Weighted cluster bounds for the Kondo lattice model on the face-centred cubic lattice at n = 7/8

Spin-½ electrons move on an infinite three-dimensional lattice. Each site i also has a localized spin ½, labelled i′. The bond vectors, in the lattice basis, are (1,0,0), (0,1,0), (0,0,1), (1,0,−1), (1,−1,0), (0,1,−1). Each site has twelve bonds.

  H = −Σ_bonds t T_ij + Σ_sites J_K S_i·S_i′,

with T_ij = Σ_σ (c†_iσ c_jσ + h.c.), n_i = n_i↑ + n_i↓ and S_i the spin at i. Here t = 1 and J_K = 1.5. There are n = 7/8 electrons per site, and e is the ground-state energy per site. How well do clusters of 2 to 6 sites, and stars, bound e from below?

Bounds are rounded outwards (lower ones down, upper ones up), and levels are rounded down unless marked “about”. Unless stated otherwise, gaps and percentages come from the printed numbers.

Single bonds. Sharing each site's terms equally among its bonds writes H as a sum of two-site operators h.
  6 per cell: h = −T_12 + 0.125(S_1·S_1′ + S_2·S_2′). With N = 0 to 4 electrons the lowest levels are 0, −1/32 − 0.0625√273 ≥ −1.0640, −2.0032, −1/32 − 0.0625√273 ≥ −1.0640 and 0.
A bond holds N = 7/4 on average, and the cheapest mixture has N = 1 and 2, with weights 1/4 and 3/4, so e ≥ 6 × [1/4 × (−1.064) + 3/4 × (−2.0032)] = −10.6104.

Stars. Give each site its own terms, with μ = −0.5, and half of each of its bonds. Its neighbours then enter through a single orbital 2, with hopping ½√(Σt²).
  Σt² = 12 × 1², so h = −√3 T_12 + 1.5 S_1·S_1′ + 0.5 n_1, with lowest levels 0, −0.3125 − 0.0625√793 ≥ −2.0726, −3.0740, 0.1875 − 0.0625√937 ≥ −1.7257 and 1 for N = 0 to 4.
So e ≥ −3.0740 − 0.5 × 0.875 = −3.5115.

Upper bounds come from trial states. Uncorrelated sites, filled at random so as to minimize just the on-site terms, have energy −63/64. A Fermi sea among frozen local spins (hardly any net spin) gives e ≤ −2.7242. Separate rods holding 5/12 of the bonds, in matrix-product states of bond dimension 50, give e ≤ −1.9417. A gap is the distance from a lower bound to −2.7242, relative to the energy −63/64 + 2.7242 ≈ 1.7398 gained over the uncorrelated sites.

Anderson's clusters. Averaging a ground state over the lattice's symmetries keeps its energy and gives equivalent terms equal means. So if a cluster operator h has the same total coefficient, for each type of term, as one cell of H − μ Σ n_i, then e − 0.875μ = ⟨h⟩, which is at least the lowest level λ of h over all sectors of particle number and Sᶻ. Each bound has its own best μ, and a cluster's means refer to a mixture of the lowest states of h with the right density. The table gives the lower bound on e when each total is shared equally, and when the shares are optimized. Sites are named by position, so 100 is the site at (1,0,0).
row | sites | shape | bonds | largest sector | equal weights | optimized | gap | seconds
(a) | 000 001 010 | triangle | 3 | 56 | −7.0060 | −7.0060 | 246% | <0.1
(b) | 000 001 010 100 | complete graph | 6 | 346 | −4.9448 | −4.9448 | 128% | <0.1
(c) | 010 011 100 101 110 | four triangles | 8 | 2252 | −5.1315 | −4.8589 | 123% | 2
(d) | 001 002 010 011 101 | five triangles | 8 | 2252 | −5.3383 | −4.8207 | 121% | 2
(e) | 001 010 011 100 101 110 | eight triangles | 12 | 15184 | −4.3832 | −4.3832 | 95% | 15
(f) | 011 012 021 101 110 111 | eight triangles | 11 | 15184 | −4.8025 | −4.3977 | 96% | 62
With equal weights (c) and (d) each lose to some smaller cluster. No row reaches the star bound.

Number the sites as listed, from 1. Row (c) has bonds 12 13 15 24 25 34 35 45. Its optimized weights, at μ = 0.35, round to
  h = −2.89(T_12 + T_13 + T_24 + T_34)/4 − 3.11(T_15 + T_25 + T_35 + T_45)/4 + 1.5 S_5·S_5′ − 0.35 n_5.
With 0, 1, 2, … electrons the lowest levels are about 0.00, −3.02, −5.165, −5.166, −5.166, −5.166, −5.166, −5.166, −3.72, −2.28, −0.70. The proved minimum gives e ≥ −5.1656 + 0.35 × 0.875 ≥ −4.8594. A separate certificate, not shown, has less rounded coefficients, and its own minimum over all particle numbers gives −4.8589.

Row (d) has bonds 12 13 14 15 24 25 34 45. In its certificate, at μ = 2.1, h is the sum over rows of the coefficient times the average of the operators.
operators | equal share | mean at equal shares (uncertified) | optimized coefficient, rounded
T_ij, total −6:
  T_12, T_15, T_24, T_45 | 1/2 | 0.65 | −3.64
  T_13, T_34 | 1/4 | 1.04 | −0.93
  T_14 | 1/8 | 0.87 | −0.86
  T_25 | 1/8 | 1.38 | −0.57
S_i·S_i′, total 1.5:
  S_1·S_1′, S_4·S_4′ | 2/5 | −0.11 | 0.96
  S_2·S_2′, S_5·S_5′ | 2/5 | −0.11 | 0.36
  S_3·S_3′ | 1/5 | −0.06 | 0.18
n_i, total −2.1:
  n_1, n_4 | 2/5 | 0.69 | −1.25
  n_2, n_5 | 2/5 | 0.82 | −0.99
  n_3 | 1/5 | 1.36 | 0.14
The levels are about 0.00, −3.34, −6.38, −6.58, −6.658, −6.658, −6.610, −6.44, −6.00, −5.19, −4.20. The proved minimum gives e ≥ −6.6585 + 2.1 × 0.875 = −4.8210. A separate certificate with less rounded coefficients gives −4.8207. Equal weights let ⟨T_25⟩ exceed ⟨T_12⟩ by 0.73, and the optimum brings both to about 0.74.

Reweighting (d) gains 0.5176, or 20% of its gap at equal weights. By the unrounded bounds of separate runs, reweighting only T_ij gives 42% of that gain, only n_i gives 36% and only S_i·S_i′ gives 1%. Reweighting all but T_ij gives 40%, all but n_i gives 59% and all but S_i·S_i′ gives 96%.

The gap 2.0965 of (d) splits among the terms of H by the difference of their uncertified means:
term | coefficient per site | mean in the bound | in the best trial state | part of the gap
T_ij | −6 | 0.7388 | 0.4452 | 1.762
S_i·S_i′ | 1.5 | −0.2586 | −0.0353 | 0.335

Result: −3.5115 ≤ e ≤ −2.7242, a gap of 45%. The lower bound comes from the stars, as worked above.